A sum of squares for two coupled anharmonic coordinates

(a) A particle in two dimensions has H = −∇² + V with V = 4x⁴ − 2x³y + y⁴/4 − xy²/4 + x²/2 (ħ²/2m = 1). E₀ is its lowest energy. Enclose E₀ between a sum of squares and a Gaussian.
(b) As in (a), with V = 4x⁴ − 2x³y + y⁴/2 − xy²/4 + x²/2.
(c) As in (a), with V = 4x⁴ − 2x³y + 4y⁴ − xy²/4 + x²/2.

Bounds are rounded outwards (lower ones down, upper ones up). Gaps and percentages come from the rounded numbers as printed.

(a) For any real vector field W, H = ΣAᵢ†Aᵢ + U with Aᵢ = ∂ᵢ + Wᵢ and U = V + div W − |W|². So E₀ ≥ min U.

W = (x/2, y/2) has div W = 1 and |W|² = x²/4 + y²/4, so
  U = 4x⁴ − 2x³y + y⁴/4 − xy²/4 + x²/4 − y²/4 + 1
    = 4(x² − xy/4 − y²/16 − 1/32)² + (15/64)(−4xy/15 + y² − 8x/15 − 17/30)² + (7/30)(xy − x/7 − 2/7)² + (3/7)(x − 3/16)² + 227/256
and E₀ ≥ 227/256 > 0.88.

W = (x, y/2) has div W = 3/2 and |W|² = x² + y²/4, so
  U = 4x⁴ − 2x³y + y⁴/4 − xy²/4 − x²/2 − y²/4 + 3/2
    = 4(x² − xy/4 − y²/16 − 1/8)² + (15/64)(−4xy/15 + y² − 8x/15 − 2/3)² + (7/30)(xy − x/7 − 5/7)² + (3/7)(x − 1/4)² + 19/16
and E₀ ≥ 19/16 > 1.18.

Upper bound. Let ψ² be Gaussian with covariance C = [[α, κ], [κ, β]] and mean (x₀, y₀), so that its kinetic energy is tr C⁻¹/4. Here ⟨V⟩ = 4x₀⁴ + 24x₀²α + 12α² − 2x₀³y₀ − 6x₀²κ − 6x₀y₀α − 6ακ + y₀⁴/4 + 3y₀²β/2 + 3β²/4 − x₀y₀²/4 − x₀β/4 − y₀κ/2 + x₀²/2 + α/2. With α = 1/5, β = 3/5, κ = 0, x₀ = 0 and y₀ = 0, E₀ ≤ (5/4 + 5/12) + (12/25 + 27/100 + 1/10) = 151/60 < 2.52.

So 1.18 ≤ E₀ ≤ 2.52, a gap of 55% of the zero-point energy. Numerically (uncertified) E₀ ≈ 2.425. On the same scale the lower bounds 0.88 and 1.18 miss it by 64% and 51%, and the upper by 3.9%.

(b) W = (x, y) has div W = 2 and |W|² = x² + y², so
  U = 4x⁴ − 2x³y + y⁴/2 − xy²/4 − x²/2 − y² + 2
    = 4(x² − xy/4 − y²/16 − 1/8)² + (31/64)(−4xy/31 + y² − 8x/31 − 34/31)² + (15/62)(xy − x/15 − 4/5)² + (7/15)(x − 9/28)² + 129/112
and E₀ ≥ 129/112 > 1.15.

W = (3x/2, y/2) has div W = 2 and |W|² = 9x²/4 + y²/4, so
  U = 4x⁴ − 2x³y + y⁴/2 − xy²/4 − 7x²/4 − y²/4 + 2
    = 4(x² − xy/4 − 3y²/32 − 1/4)² + (119/256)(−24xy/119 + y² − 32x/119 − 8/17)² + (229/476)(xy − 12x/229 − 140/229)² + (197/916)(x − 68/197)² + 284/197
and E₀ ≥ 284/197 > 1.44.

W = (8x/5 − y/10 − 3/50, −x/10 + 4y/5 − 1/125) has div W = 12/5 and |W|² = 257x²/100 − 12xy/25 + 13y²/20 − 119x/625 − y/1250 + 229/62500, so
  U = 4x⁴ − 2x³y + y⁴/2 − xy²/4 − 207x²/100 + 12xy/25 − 13y²/20 + 119x/625 + y/1250 + 149771/62500
    = 4(x² − xy/4 − y²/16 − 53/200)² + (31/64)(−4xy/31 + y² − 8x/31 − 634/775)² + (15/62)(xy − x/15 − 118/375)² + (1/60)(x − 91/125)² + (1/100)(y + 1/25)² + 549523/312500
and E₀ ≥ 549523/312500 > 1.75.

Upper bound. Here ⟨V⟩ = 4x₀⁴ + 24x₀²α + 12α² − 2x₀³y₀ − 6x₀²κ − 6x₀y₀α − 6ακ + y₀⁴/2 + 3y₀²β + 3β²/2 − x₀y₀²/4 − x₀β/4 − y₀κ/2 + x₀²/2 + α/2. With α = 1/5, β = 2/5, κ = 0, x₀ = 0 and y₀ = 0, E₀ ≤ (5/4 + 5/8) + (12/25 + 6/25 + 1/10) = 539/200 < 2.70.

So 1.75 ≤ E₀ ≤ 2.70, a gap of 36% of the zero-point energy. Numerically (uncertified) E₀ ≈ 2.610. On the same scale the lower bounds 1.15, 1.44 and 1.75 miss it by 56%, 45% and 33%, and the upper by 3.4%.

(c) W = (3x/2, 3y/2) has div W = 3 and |W|² = 9x²/4 + 9y²/4, so
  U = 4x⁴ − 2x³y + 4y⁴ − xy²/4 − 7x²/4 − 9y²/4 + 3
    = 4(x² − xy/4 − y²/8 − 1/4)² + (63/16)(−2xy/63 + y² − 2x/63 − 20/63)² + (47/63)(xy − x/188 − 73/188)² + (185/752)(x − 31/185)² + 1653/740
and E₀ ≥ 1653/740 > 2.23.

Upper bound. Here ⟨V⟩ = 4x₀⁴ + 24x₀²α + 12α² − 2x₀³y₀ − 6x₀²κ − 6x₀y₀α − 6ακ + 4y₀⁴ + 24y₀²β + 12β² − x₀y₀²/4 − x₀β/4 − y₀κ/2 + x₀²/2 + α/2. With α = 1/5, β = 1/5, κ = 0, x₀ = 0 and y₀ = 0, E₀ ≤ (5/4 + 5/4) + (12/25 + 12/25 + 1/10) = 89/25 = 3.56.

So 2.23 ≤ E₀ ≤ 3.56, a gap of 38% of the zero-point energy. Numerically (uncertified) E₀ ≈ 3.468. On the same scale the lower bound misses it by 36%, and the upper by 2.7%.